Cutting a C₂₄H₁₆ hydrocarbon with five hexagons into fragments: lower bounds in the Hubbard model

The molecule is C₂₄H₁₆, with the SMILES C(=Cc1cc2cccc3ccc4cccc1c4c32)c1ccccc1. Its 24 carbons, numbered in that order, have one π orbital each, and the 28 bonds are 1–2–…–18, 19–20–21–22–23–24, 1–19, 3–16, 5–18, 9–18, 12–17 and 19–24. The Hamiltonian is H = −t Σ hᵢⱼ + U Σ nᵢ↑nᵢ↓, where hᵢⱼ = Σσ (c†ᵢσ cⱼσ + h.c.) hops along a bond. Here t = 1 and U = 2, so energies are in units of t.

We bound E₀, the lowest energy of this finite lattice model with 24 π electrons, using interacting pieces of at most six atoms.

Bounds are rounded outwards (lower ones down, upper ones up), unless marked “about”. Gaps and percentages come from the printed numbers.

From above, the best determinant found, which breaks spin symmetry with |n↑ − n↓| up to 0.18, gives −21.413 and a matrix-product state of bond dimension 300 gives E₀ ≤ −22.951, with a hopping energy of −31.8. For a lower bound, put xᵢ = nᵢ − 1 and qᵢ = xᵢ²/2. Since Σxᵢ = 0, the on-site terms equal 2Σqᵢ. If H is cut into pieces, E₀ is at least the sum of their lowest eigenvalues, each taken over all electron numbers N and spins S (Anderson's bound).

Start with the bonds. Each term is shared equally among those of the 28 pieces that contain it. Like pieces share a row.

piece | how many | N, S | energy ≥
−h₁₂ + q₁ + q₂ | 10 | 2, 0 | −1.5616
−h₁,₁₉ + q₁ + (2/3)q₁₉ | 12 | 2, 0 | −1.6263
−h₃,₁₆ + (2/3)(q₃ + q₁₆) | 6 | 2, 0 | −1.6943

So E₀ ≥ −10×1.5616 − 12×1.6263 − 6×1.6943 = −45.2974.

The next table tunes the shares, then adds a free-electron piece that spans the whole graph (its minimum is −Σ|one-electron levels|), and then lets overlapping pieces trade terms Sᵢ·Sⱼ, xᵢxⱼ and longer hops that cancel in the sum. A linking piece is a bond that those rings miss, with its neighbours if that makes at most six.

pieces | how many | atoms in each | equal | tuned | free piece | trades | gap/hopping energy | seconds
bonds | 28 | 2 | −45.30 | −45.28 | −30.52 | −30.52 | 24% | 3.3
stars (an atom and its neighbours) | 24 | 3–4 | −28.27 | −26.12 | −25.99 | −25.86 | 9.1% | 6.0
connected triples | 40 | 3 | −31.01 | −29.41 | −27.06 | −26.99 | 13% | 12
hexagons with linking pieces | 8 | 4–6 | −27.34 | −26.48 | −25.39 | −25.00 | 6.4% | 18
connected sets of four | 66 | 4 | −31.33 | −25.76 | −25.64 | −24.68 | 5.4% | 77
bonds with all their neighbours | 28 | 4–6 | −28.39 | −25.54 | −25.42 | −24.01 | 3.3% | 70

For the bonds with all their neighbours, the three steps remove 52%, 2% and 26% of the equal shares' gap. The connected sets of four end above the hexagons with linking pieces, although the latter have up to six atoms. Without the free piece, the tuned bonds do worse than simply dropping U, which gives about −33.41.

Here is a whole certificate on the hexagons with linking pieces, with the shares from the column “free piece” rounded. One piece is left with no terms. A piece's slack is its mean in the trial state less its bound.

piece | copies | N, S | energy ≥ | slack
−0.3h₁₂ − 0.7h₂₃ − 0.5(h₃₄ + h₃,₁₆) + 0.1q₁ + 1.7q₂ + 2.1q₃ + 0.4q₄ + 0.3q₁₆ | 1 | 5, 1/2 | −1.539 | 0.235
−0.4h₁₂ − 0.8h₁,₁₉ − 0.6(h₁₉,₂₀ + h₁₉,₂₄) + 1.9q₁ + 0.3q₂ + 2.1q₁₉ + 0.1(q₂₀ + q₂₄) | 1 | 5, 1/2 | −2.030 | 0.208
−0.2h₃₄ − 0.4h₄₅ − 0.3(h₅,₁₈ + h₁₇,₁₈) − 0.1h₁₆,₁₇ − 0.1q₃ + 1.6q₄ + 1.3q₅ + 0.1q₁₆ + 1.1q₁₇ + 1.4q₁₈ | 1 | 6, 0 | −0.797 | 0.475
−0.5(h₅₆ + h₈₉) − 0.9(h₆₇ + h₇₈) − 0.1h₉,₁₈ + 0.7q₅ + 2(q₆ + q₇ + q₈) + 0.9q₉ − 0.1q₁₈ | 1 | 6, 0 | −2.347 | 0.204
−0.6(h₉,₁₀ + h₁₁,₁₂) − 0.2(h₉,₁₈ + h₁₂,₁₇) − 0.9h₁₀,₁₁ − 0.1h₁₇,₁₈ + 1.1q₉ + 2(q₁₀ + q₁₁) + q₁₂ + 0.4q₁₇ + 0.7q₁₈ | 1 | 6, 0 | −2.038 | 0.407
−0.5h₁₂,₁₃ − 0.1h₁₂,₁₇ − 0.9(h₁₃,₁₄ + h₁₄,₁₅) − 0.6h₁₅,₁₆ − 0.2h₁₆,₁₇ + q₁₂ + 2(q₁₃ + q₁₄ + q₁₅) + 1.6q₁₆ + 0.5q₁₇ | 1 | 6, 0 | −2.473 | 0.313
−0.3(h₁₉,₂₀ + h₁₉,₂₄) − (h₂₀,₂₁ + h₂₁,₂₂ + h₂₂,₂₃ + h₂₃,₂₄) − 0.1q₁₉ + 1.9(q₂₀ + q₂₄) + 2(q₂₁ + q₂₂ + q₂₃) | 1 | 6, 0 | −4.120 | 0.113
−0.3(h₁₂ + h₂₃ + h₃₄) − 0.2h₁,₁₉ − 0.5(h₃,₁₆ + h₅₆ + h₈₉ + h₁₂,₁₃) − 0.6(h₄₅ + h₁₇,₁₈) − 0.7(h₅,₁₈ + h₉,₁₈ + h₁₂,₁₇ + h₁₆,₁₇) − 0.1(h₆₇ + h₇₈ + h₁₀,₁₁ + h₁₃,₁₄ + h₁₄,₁₅ + h₁₉,₂₀ + h₁₉,₂₄) − 0.4(h₉,₁₀ + h₁₁,₁₂ + h₁₅,₁₆) | 1 | free | −10.100 | 0.539

So E₀ ≥ −1.539 − 2.030 − 0.797 − 2.347 − 2.038 − 2.473 − 4.120 − 10.100 = −25.444. The slacks add up to 2.494, which is this certificate's gap up to rounding, and 22% of that lies in the free piece. The best entry in the table of all the cuts gives −24.01 ≤ E₀ ≤ −22.951.